Weighted Anderson clusters for a spin-(½, 1) Heisenberg strip with two sites, two hexagons and one octagon per cell

Each cell n ∈ ℤ has spins aₙ and bₙ of lengths ½ and 1 (ħ = 1), and

H = Σₙ [aₙ·bₙ + aₙ·bₙ₊₁ + bₙ·aₙ₊₂].

Bound the ground-state energy per cell, e, by sharing each coupling among its copies in a finite cluster, equally and then optimally.

Gaps and percentage ranges come from the printed, rounded bounds, and the ranges are rounded outwards (lower ends down, upper ends up).

If the translates of K add up to H, then e is at least K's lowest level. All bounds are verified and rounded outwards. On the consecutive sites a₁, b₁, a₂, b₂, a₃ (written a₁…a₃), equal shares give

K = (1/2) (a₁·b₁ + a₂·b₂) + a₁·b₂ + b₁·a₃.

The sectors of K begin at −2.603 for total spin ½ (6 multiplets), −1.983 for 3/2 (7), −0.557 for 5/2 (4) and 1.5 for 7/2 (1). So e ≥ −2.603.

The lowest multiplet has ⟨a₁·b₁⟩ = −0.42 and ⟨a₂·b₂⟩ = −0.98. To first order, moving part of a positive coupling to a copy with a higher mean raises the level. Optimizing and rounding gives

K = a₁·b₁ + a₁·b₂ + b₁·a₃.

The sectors of K begin at −2.430 for total spin ½, −2.430 for 3/2, −1.118 for 5/2 and 1.5 for 7/2. The lowest is a root of 4λ³ + 8λ² − 5λ − 2. So e ≥ −2.430. These shares leave a₂ out altogether.

Matrix-product states of bond dimension χ give e ≤ −1.725 (χ = 2), −1.861 (χ = 4), −1.915 (χ = 8) and −1.918 (χ = 16 to 48). For 8 of the 13 clusters tried, picked by their results, the table has the lower bound with equal shares, that level's total spin, and the bound with optimized shares. A gap is the distance to −1.918 as a fraction of |e| ≈ 1.918.

cluster | spins | states | equal shares | total spin | gap | optimized | gap | time
b₁…b₃ | 5 | 108 | −2.325 | 2 | 21% | −2.321 | 21% | 0.02 s
a₁…b₃ | 6 | 216 | −2.318 | 3/2 | 21% | −2.304 | 20% | 0.05 s
b₁…b₄ | 7 | 648 | −2.123 | 5/2 | 11% | −1.998 | 4.2% | 0.1 s
a₁…b₄ | 8 | 1296 | −2.129 | 2 | 11% | −1.997 | 4.1% | 0.2 s
a₁…a₅ | 9 | 2592 | −2.154 | 3/2 | 12% | −1.997 | 4.1% | 0.4 s
b₁…b₅ | 9 | 3888 | −2.04501 | 3 | 6.6% | −1.981 | 3.3% | 0.3 s
b₁…a₆ | 10 | 7776 | −2.078 | 5/2 | 8.3% | −1.978 | 3.1% | 0.7 s
a₁…a₆ | 11 | 15552 | −2.091 | 2 | 9.0% | −1.977 | 3.1% | 4 s

So −1.977 ≤ e ≤ −1.918. The lower bound comes from the row a₁…a₆, whose shares are listed below. Optimized, b₁…b₄ already beats the −2.04501 of nine spins with equal shares. On a₁…a₅ optimizing gains 0.157. With the rest kept equal, reweighting aₙ·bₙ alone recovers 11% of the unrounded gain; aₙ·bₙ₊₁ alone, 2%; bₙ·aₙ₊₂ alone, 23% (separate gains need not add up).

On a₁…a₆, the rounded shares below, listed from left to right, prove e ≥ −1.977. At the optimum, some state of the lowest level gives all copies of a term one mean. The means are uncertified.

term | copies' means at equal shares | new shares | common mean at the optimum | trial state
aₙ·bₙ | −0.70, −0.64, −0.54, −0.52, −0.70 | 0.03, 0.03, 0.43, 0.48, 0.03 | −0.645 | −0.643
aₙ·bₙ₊₁ | −0.75, −0.78, −0.62, −0.70 | 0.03, 0.04, 0.5, 0.43 | −0.658 | −0.639
bₙ·aₙ₊₂ | −0.70, −0.64, −0.75, −0.95 | 0.45, 0.46, 0.04, 0.05 | −0.673 | −0.636

The classical energy is −1.5, so fluctuations deepen it by 27.8 to 31.8%. Linear spin-wave theory gives −1.9044, above [−1.977, −1.918].

With coupling J on bₙ·aₙ₊₂, the cluster a₁…a₃ has these rounded best shares. The upper bounds use χ ≤ 16.

J | equal-share bound | shares of aₙ·bₙ | e ≥ | e ≤
0.25 | −1.864 | 1, 0 | −1.712 | −1.532
0.5 | −2.109 | 1, 0 | −1.945 | −1.638
1.5 | −3.101 | 1, 0 | −2.923 | −2.265
2 | −3.599 | 1, 0 | −3.420 | −2.659